Bounds on ground-state correlations in the Hubbard model on the face-centred cubic lattice at n = 2/3

Spin-½ electrons move on an infinite three-dimensional lattice. The bond vectors, in the lattice basis, are (1,0,0), (0,1,0), (0,0,1), (1,0,−1), (1,−1,0), (0,1,−1). Each site has twelve bonds.

  H = −Σ_bonds t T_ij + Σ_sites U d_i,

with T_ij = Σ_σ (c†_iσ c_jσ + h.c.), n_i = n_i↑ + n_i↓ and d_i = n_i↑ n_i↓. Here t = 1 and U = 16. There are n = 2/3 electrons per site, and e is the ground-state energy per site. What can be proved about ⟨d(000)⟩ and ⟨T(000,010)⟩ and about other local means, in any ground state averaged over the translations and point symmetries of H? Sites are named by position, so 100 is the site at (1,0,0).

Bounds and proved ranges are rounded outwards (lower ends down, upper ends up), and a tiny safety margin can shift even round values. Percentages and ratios come from the printed numbers.

Averaging also over spin rotations changes none of the means bounded here. The state's expectation values (moments) have the given density, and obey four more kinds of constraint. Minimizing and maximizing a mean over all symmetric moments that do so is a semidefinite program, whose dual certifies the range.

Positivity: ⟨O†O⟩ ≥ 0 for every O on one bond, and for all linear combinations of the following. Operators are taken from windows: those of radius 0 and 1, counted in bonds, around the sites 001 010 011 100 101 110 hold 6 and 38 sites. The largest supplies c_i; b_i. That of radius 0 supplies S_i; {n_i, n_i²}; c_i c_i; c†_i c_j; c_i c_j; ñ_i c_j; S_i c_j; c†_i c_j c_j; S_i S_j; S_i c_l; ñ_i c_l. Here a pair i, j is a bond; l is two bonds from i; ñ_i = n_i − 1; b_iσ = (2n_i,−σ − 1)c_iσ; S is the spin. Adjoints and all spin components are included. Positivity is also imposed for all O on the sites 000 001 010 100. These involve 294 moments and give e ≥ −2.269.

Energy: a ground state lies below every trial state. Uncorrelated sites, filled at random so as to minimize just the on-site terms, have energy 0. A Hartree–Fock state (local spins up to 0.28, a net spin of 0.02 per site) gives e ≤ −1.391. Separate rods holding 13/24 of the bonds, in matrix-product states of bond dimension 50, give e ≤ −1.237. So the moments' energy is held below −1.391.

Stationarity: ⟨[H, O]⟩ = 0 for every number-conserving O. A search among O of low degree gave two independent equations with no new moments, raising the bound to −2.260. An example follows. We write P_ij = c†_i↑ c†_i↓ c_j↓ c_j↑ + h.c., X_ij = Σ_σ (c†_iσ c_jσ + h.c.) n_i,−σ, Y_ij = Σ_σ (c†_iσ c_jσ + h.c.)(n_i,−σ − n_j,−σ)², S_ij = ½ c†_i σ c_j + h.c. (σ being the Pauli matrices) and R_kij = c†_k↑ c†_k↓ (c_i↓ c_j↑ + c_j↓ c_i↑) + h.c.
O = Σ_σ n_i,−σ c†_iσ c_jσ − h.c., with i = 210, j = 110, gives after merging equivalent terms
  4⟨d(110)⟩ − ⟨n(110) n(111)⟩ + 4⟨S(110)·S(111)⟩ + 2⟨P(110,111)⟩ + 4⟨X(110,111)⟩ + 8⟨Y(110,111)⟩ + 4⟨X(110,211)⟩ + ⟨X(010,210)⟩ + 2⟨X(101,210)⟩ − 2⟨n(110) T(111,210)⟩ + 8⟨S(110)·S(111,210)⟩ + 4⟨R(110,111,210)⟩ − 2⟨n(210) T(110,211)⟩ + 8⟨S(210)·S(110,211)⟩ + 4⟨R(210,110,211)⟩ − 0.5⟨n(210) T(110,310)⟩ + 2⟨S(210)·S(110,310)⟩ + ⟨R(210,110,310)⟩ − ⟨n(210) T(110,201)⟩ + 4⟨S(210)·S(110,201)⟩ + 2⟨R(210,110,201)⟩ = 0.
Without stationarity, the moments found at the lowest and highest ⟨d(000)⟩ make it −1.31 and 1.40.

Stability: the state is a ground state of H − μN for some chemical potential μ, so ⟨O†[H − μN, O]⟩ ≥ 0. This is imposed for linear combinations of one-site operators from the window of radius 0. Since μ is unknown, they have to conserve N. For Hermitian O it is the sum rule ⟨[O, [H, O]]⟩ ≥ 0:
  O = d(000) gives 12⟨X(000,001)⟩ ≥ 0;
  O = n(000) gives 12⟨T(000,001)⟩ ≥ 0.

The table has the proved ranges as constraints are added, and then as some are weakened again.
constraints | ⟨d(000)⟩ | ⟨T(000,010)⟩ | seconds
single bonds and energy | 0.000 to 0.280 | 0.231 to 1.334 | <0.1
positivity and energy | 0.000 to 0.104 | 0.231 to 0.507 | 10
+ stationarity | 0.000 to 0.102 | 0.231 to 0.503 | 9
+ stability | 0.000 to 0.102 | 0.231 to 0.503 | 9
no energy ceiling | 0.000 to 0.334 | −0.001 to 0.503 | 7
no energy ceiling and no stability | 0.000 to 0.334 | −0.391 to 0.503 | 9
For ⟨d(000)⟩, stationarity narrows the range by 1.9%. With no ceiling it is 3.3 times as wide. For ⟨T(000,010)⟩, stationarity narrows the range by 1.4%. With no ceiling it is 1.9 times as wide, and there stability cuts 44% of the range.

With all constraints, the proved ranges are these, beside uncertified values.
mean | bonds apart | proved range | best trial state
⟨d(000)⟩ | 0 | 0.000 to 0.102 | 0.033
⟨T(000,010)⟩ | 1 | 0.231 to 0.503 | 0.320
⟨T(001,110)⟩ | 2 | −0.451 to 0.483 | −0.092
⟨S(000)·S(010)⟩ | 1 | −0.151 to 0.123 | −0.034
⟨S(001)·S(110)⟩ | 2 | −0.427 to 0.152 | 0.078
⟨n(000) n(010)⟩ | 1 | 0.332 to 0.622 | 0.428
⟨n(001) n(110)⟩ | 2 | 0.198 to 0.690 | 0.440
⟨P(000,010)⟩ | 1 | −0.047 to 0.117 | 0.010

The sign of the spin correlation is left open for ⟨S(000)·S(010)⟩ and ⟨S(001)·S(110)⟩. The energy itself is known to 62% of the 1.391 gained over the uncorrelated sites: −2.260 ≤ e ≤ −1.391.